Onsager's lower bound for Pa³⁺

The protactinium ion Pa³⁺ has 88 electrons and a fixed nucleus, with H = Σᵢ(−½∇ᵢ² − 91/rᵢ) + W (continuum, nonrelativistic, atomic units), where W sums 1/rᵢⱼ over 3828 pairs. Bound its lowest energy E by replacing W with a one-electron potential.

Bounds are rounded outwards (lower ones down, upper ones up). Gaps and percentages come from the printed numbers.

The Hartree–Fock determinant [Rn] 5f² ³H gives E ≤ −25005. Its repulsion, 9248, is a spherical Hartree energy of 9671 less X = 423 for exchange and self-interaction. Dropping W leaves hydrogenic shells with 2, 8, 18, 32 and 28 electrons, so E ≥ −91²(2/2 + 8/8 + 18/18 + 32/32 + 28/50) ≥ −37762.

Smear each electron into a unit cloud ∝ exp(−|x − xᵢ|²/s²). By Newton's theorem two clouds repel by at most 1/rᵢⱼ, and the 88 clouds minus any screening charge σ have positive Coulomb energy, a square that we drop. If σ is a sum of Gaussians with charges q and radii a,

W ≥ Σᵢu(rᵢ) − D,  u(r) = Σq erf(r/√(a² + s²))/r − 1/(√(2π)s),  D = ΣΣqq′/√(π(a² + a′²)).

The electrons are now independent, so E is at least the sum of the 88 lowest levels of −½∇² − 91/r + u, less D. One Gaussian, with q = 67.2, a = 0.22 and s = 0.059, makes u = 67.2 erf(r/√0.051881)/r − 1/(0.059√(2π)) and D = 67.2²/(0.22√(2π)) ≤ 8188.91. Sturm counts bound the levels from below, per electron: 1s² −3815.14, 2s² −719.44, 2p⁶ −716.52, 3s² −181.20, 3p⁶ −175.90, 3d¹⁰ −164.61, 4s² −54.61, 4p⁶ −50.41, 4d¹⁰ −41.45, 5s² −30.10, 5p⁶ −28.45, 4f¹⁴ −27.25, 5d¹⁰ −25.19, 6s² −20.76, 5f⁸ −20.13, so E ≥ −18325.22 − 8188.91 ≥ −26515.

Mean radii run from 0.017 to 1.9, so let each electron take, at each r, the allowed s that makes u largest. Each row refits the parameters (the first four rows start from the later ones), and its gap is measured from −25005.

Gaussians in σ | total charge | allowed widths | E ≥ | gap | gap/X | seconds
1 | 67.2 | 0.059 | −26515 | 1510 | 3.57 | 0.6
6 | 87.98 | 0.045 | −25923 | 918 | 2.17 | 0.8
5 | 87.9 | 0.027, 0.099 | −25594 | 589 | 1.39 | 0.9
6 | 88 | 0.021, 0.054, 0.16 | −25511 | 506 | 1.20 | 1
1 | 65.2 | all | −26238 | 1233 | 2.91 | 0.4
2 | 77.7 | all | −25531 | 526 | 1.24 | 0.5
3 | 84.4 | all | −25439 | 434 | 1.03 | 1
4 | 86.8 | all | −25419 | 414 | 0.979 | 2
5 | 86.9 | all | −25416 | 411 | 0.972 | 2
6 | 87.9 | all | −25416 | 411 | 0.972 | 2

Of the first row's gap, more Gaussians alone remove 39%, free widths alone 18%, and both 73%.

With the single width 0.045, (q, a) = (4.7, 0.051), (0.58, 0.078), (14.5, 0.1), (32.5, 0.26), (23.6, 0.64), (12.1, 1.6) gives D ≤ 9145.41 and, per electron, the lower bounds 1s² −3729.67, 2s² −662.46, 2p⁶ −652.07, 3s² −169.23, 3p⁶ −160.63, 3d¹⁰ −141.08, 4s² −48.07, 4p⁶ −43.73, 4d¹⁰ −34.75, 4f¹⁴ −21.71, 5s² −17.46, 5p⁶ −15.78, 5d¹⁰ −12.69, 6s² −10.57, 6p⁶ −10.11, 6d² −9.46, so E ≥ −16776.90 − 9145.41 ≥ −25923.

The last row's (q, a) = (1.5, 0.015), (5, 0.042), (13.5, 0.1), (32.4, 0.26), (23.2, 0.63), (12.3, 1.4) gives D ≤ 9605.02 (the unrounded sum of self-energies near 59.8, 237, 727, 1611, 341, 43.1 and cross terms near 190, 226, 211, 62.3, 14.9, 702, 694, 207, 49.5, 1772, 554, 133, 1245, 316, 210). At a few radii, with one term for each Gaussian and the smeared electron's self-energy last, adding the terms as rounded:

r | best s | u(r) | screened charge 91 − ru
0.01 | 0.011 | 83 + 128 + 151 + 140 + 42 + 10 − 36 = 518 | 85.8
0.03 | 0.017 | 47 + 108 + 146 + 140 + 42 + 10 − 23 = 470 | 76.9
0.1 | 0.036 | 15.0 + 49.5 + 110.3 + 132.8 + 41.1 + 9.9 − 11.1 = 347.5 | 56.3
0.3 | 0.085 | 5.0 + 16.7 + 44.9 + 94.9 + 38.3 + 9.7 − 4.7 = 204.8 | 29.6
1 | 0.31 | 1.50 + 5.00 + 13.50 + 32.38 + 22.18 + 8.31 − 1.29 = 81.58 | 9.4
3 | 1.1 | 0.50 + 1.67 + 4.50 + 10.80 + 7.73 + 4.03 − 0.36 = 28.87 | 4.4

Its lowest levels, beside those of the bare nucleus:

subshell | electrons | −91²/2n² | level ≥ | running sum
1s | 2 | −4141 | −3639.31 | −7278.62
2s | 2 | −1035 | −635.59 | −8549.80
2p | 6 | −1035 | −616.61 | −12249.46
3s | 2 | −460 | −162.03 | −12573.52
3p | 6 | −460 | −152.39 | −13487.86
3d | 10 | −460 | −133.86 | −14826.46
4s | 2 | −259 | −42.15 | −14910.76
4p | 6 | −259 | −37.62 | −15136.48
4d | 10 | −259 | −29.01 | −15426.58
4f | 14 | −259 | −17.04 | −15665.14
5s | 2 | −166 | −10.26 | −15685.66
5p | 6 | −166 | −8.48 | −15736.54
5d | 10 | −166 | −5.32 | −15789.74
6s | 2 | −115 | −2.52 | −15794.78
6p | 6 | −115 | −1.98 | −15806.66
5f | 2 | −166 | −1.71 | −15810.08

So E ≥ −15810.08 − 9605.02 ≥ −25416, and the gap of 411 is 1.6% of the upper bound's size and 4.4% of the repulsion. Deleting each Gaussian in turn, without refitting, costs 63, 340, 1187, 2460, 491 and 55.

Evaluating each step in the determinant splits the gap (uncertified):

source | first row | last row
smearing | 607 | 177
square: clouds about their spherical mean | 339 | 228
square: that mean minus σ | 444 | 1
the rest: orbital relaxation, mesh and rounding | 120 | 5

The hole energy, u minus the potential of σ, stands in for exchange. Per electron:

orbital | ⟨r⟩ | s there | exchange | hole energy | ratio
1s | 0.017 | 0.013 | −32.0 | −49.0 | 1.5
2s | 0.070 | 0.028 | −13.4 | −23.3 | 1.7
2p | 0.059 | 0.025 | −13.3 | −25.8 | 1.9
3s | 0.17 | 0.054 | −6.90 | −12.5 | 1.8
3p | 0.16 | 0.051 | −6.76 | −13.1 | 1.9
3d | 0.14 | 0.046 | −6.62 | −13.9 | 2.1
4s | 0.37 | 0.10 | −3.74 | −6.76 | 1.8
4p | 0.37 | 0.10 | −3.58 | −6.84 | 1.9
4d | 0.37 | 0.10 | −3.31 | −6.84 | 2.1
4f | 0.36 | 0.10 | −2.87 | −6.68 | 2.3
5s | 0.77 | 0.23 | −1.65 | −3.18 | 1.9
5p | 0.80 | 0.24 | −1.50 | −3.06 | 2.0
5d | 0.90 | 0.27 | −1.16 | −2.72 | 2.3
5f | 1.3 | 0.42 | −0.741 | −1.82 | 2.5
6s | 1.7 | 0.58 | −0.569 | −1.23 | 2.2
6p | 1.9 | 0.66 | −0.451 | −1.09 | 2.4

Summed over the determinant's electrons, hole energies overshoot exchange by 34, 95, 122, 114, 30 and 5.2 in shells n = 1, 2, 3, 4, 5 and 6. The gap is 296 times the 5f orbital's binding energy, 1.39, far too coarse for ionization energies.